Borromean windows of AAAAB and its parts, in soft-core wells

Particles move in the three-dimensional continuum at zero total momentum, with H = Σkᵢpᵢ² + gΣxᵢⱼ v(rᵢⱼ), p = −i∇ and v(r) = 6 exp(−(r/0.4)²) − exp(−r²). Here k = ħ²/2m is 1 for A and 1 for B, and x is 0.5 for AA and 1 for AB. Like particles are bosons. For AAA, AAB, AAAA, AAAB and AAAAB, numbered as written, bound the critical g above which H has negative spectrum. Which can be bound while none of their parts is?

Bounds are rounded outwards (lower ones down, upper ones up), which can only narrow a proved window. The table's ratios come from the printed bounds, and are also rounded outwards.

Counting nodes at zero energy shows that p² + gv first binds at g₀ ∈ [4.928, 4.9281]. So a pair binds at g₀(kᵢ + kⱼ)/x, which is in [19.712, 19.713] for AA and [9.856, 9.857] for AB.
If the kinetic energy T is at least Σaᵢⱼpᵢⱼ², with each pᵢⱼ conjugate to rᵢⱼ, then H ≥ 0 for g ≤ g₀ min(a/x). The naive shares (kᵢ + kⱼ)/(number of bodies − 1) drop each pair's overall motion, and Hall and Post's (kᵢ + kⱼ)(mᵢ + mⱼ)/Σm do not. Better still, take a simplex with squared edges Dᵢⱼ, put (Dⱼₗ − Dᵢₗ)/2Dᵢⱼ of each spectator's pₗ into pᵢⱼ, match T whenever pᵢ = −pⱼ and the rest vanish, and tune D until a is nearly proportional to x. Shares and their equations are exact rationals, used unrounded, and decimals of a/x are rounded down. In the other direction, a trial state has negative energy above g = ⟨T⟩/⟨−Σxv⟩.

AAA. For AA, the naive a/x = 2 gives 9.856, and Hall and Post's 8/3 gives 13.141.

AAB. For AA and AB, the naive a/x = (2, 1) gives 4.928, and Hall and Post's (8/3, 4/3) gives 6.570. Edges D₁₂ = 26 and D₁₃ = 21 give p₁₂ = (p₁ − p₂)/2 and p₁₃ = (p₁ − p₃)/2 − (5/42)p₂. Matching needs
a₁₂ + (338/441) a₁₃ = 2
(1/4) a₁₂ + (505/441) a₁₃ = 2
so T = (668/841) p₁₂² + (1323/841) (p₁₃² + p₂₃²). Now a/x ≥ (1.588, 1.573), and nothing binds up to 7.751.

AAAA. For AA, the naive a/x = 4/3 gives 6.570, and Hall and Post's 2 gives 9.856.

AAAB. For AA and AB, the naive a/x = (4/3, 2/3) gives 3.285, and Hall and Post's (2, 1) gives 4.928. Edges D₁₂ = 5 and D₁₄ = 4 give p₁₂ = (p₁ − p₂)/2 and p₁₄ = (p₁ − p₄)/2 − (1/8)(p₂ + p₃). Matching needs
(3/2) a₁₂ + (25/32) a₁₄ = 2
(1/2) a₁₂ + (41/32) a₁₄ = 2
so T = (32/49) (p₁₂² + p₁₃² + p₂₃²) + (64/49) (p₁₄² + p₂₄² + p₃₄²). Now a/x ≥ (64/49, 64/49), and nothing binds up to 6.436.

AAAAB. For AA and AB, the naive a/x = (1, 1/2) gives 2.464, and Hall and Post's (8/5, 4/5) gives 3.942. Edges D₁₂ = 44 and D₁₅ = 35 give p₁₂ = (p₁ − p₂)/2 and p₁₅ = (p₁ − p₅)/2 − (9/70)(p₂ + p₃ + p₄). Matching needs
2 a₁₂ + 0.7902 a₁₅ ≈ 2
(3/4) a₁₂ + 1.4139 a₁₅ ≈ 2
so T ≈ 0.5581 (p₁₂² + p₁₃² + p₁₄² + p₂₃² + p₂₄² + p₃₄²) + 1.119 (p₁₅² + p₂₅² + p₃₅² + p₄₅²). Now a/x ≥ (1.116, 1.118), and nothing binds up to 5.499.

Sums of correlated Gaussians (their number and time in brackets) give upper bounds. The last column is the critical g relative to the g at which one of the cluster's pairs first binds, so it is at most 1.
cluster | critical g ≥ | ≤, small basis | ≤, large basis | ratio
AAA | 13.141 | 16.111 (8, 0.2 s) | 15.995 (32, 1.5 s) | [0.666, 0.812]
AAB | 7.751 | 9.348 (8, 0.1 s) | 9.199 (32, 1 s) | [0.786, 0.934]
AAAA | 9.856 | 13.046 (6, 0.7 s) | 12.977 (28, 15 s) | [0.499, 0.659]
AAAB | 6.436 | 8.473 (6, 0.2 s) | 8.273 (28, 3.0 s) | [0.652, 0.840]
AAAAB | 5.499 | 7.539 (6, 1.3 s) | 7.428 (28, 32 s) | [0.557, 0.754]
AAA is bound with no bound part for 15.995 < g ≤ 19.712. AAB is bound with no bound part for 9.199 < g ≤ 9.856. AAAA is bound with no bound part for 12.977 < g ≤ 13.141. AAAB has negative spectrum before any pair does, but AAB is only excluded up to 7.751, so which of them binds first is undecided. AAAAB has negative spectrum before any pair does, but AAAB is only excluded up to 6.436, so which of them binds first is undecided.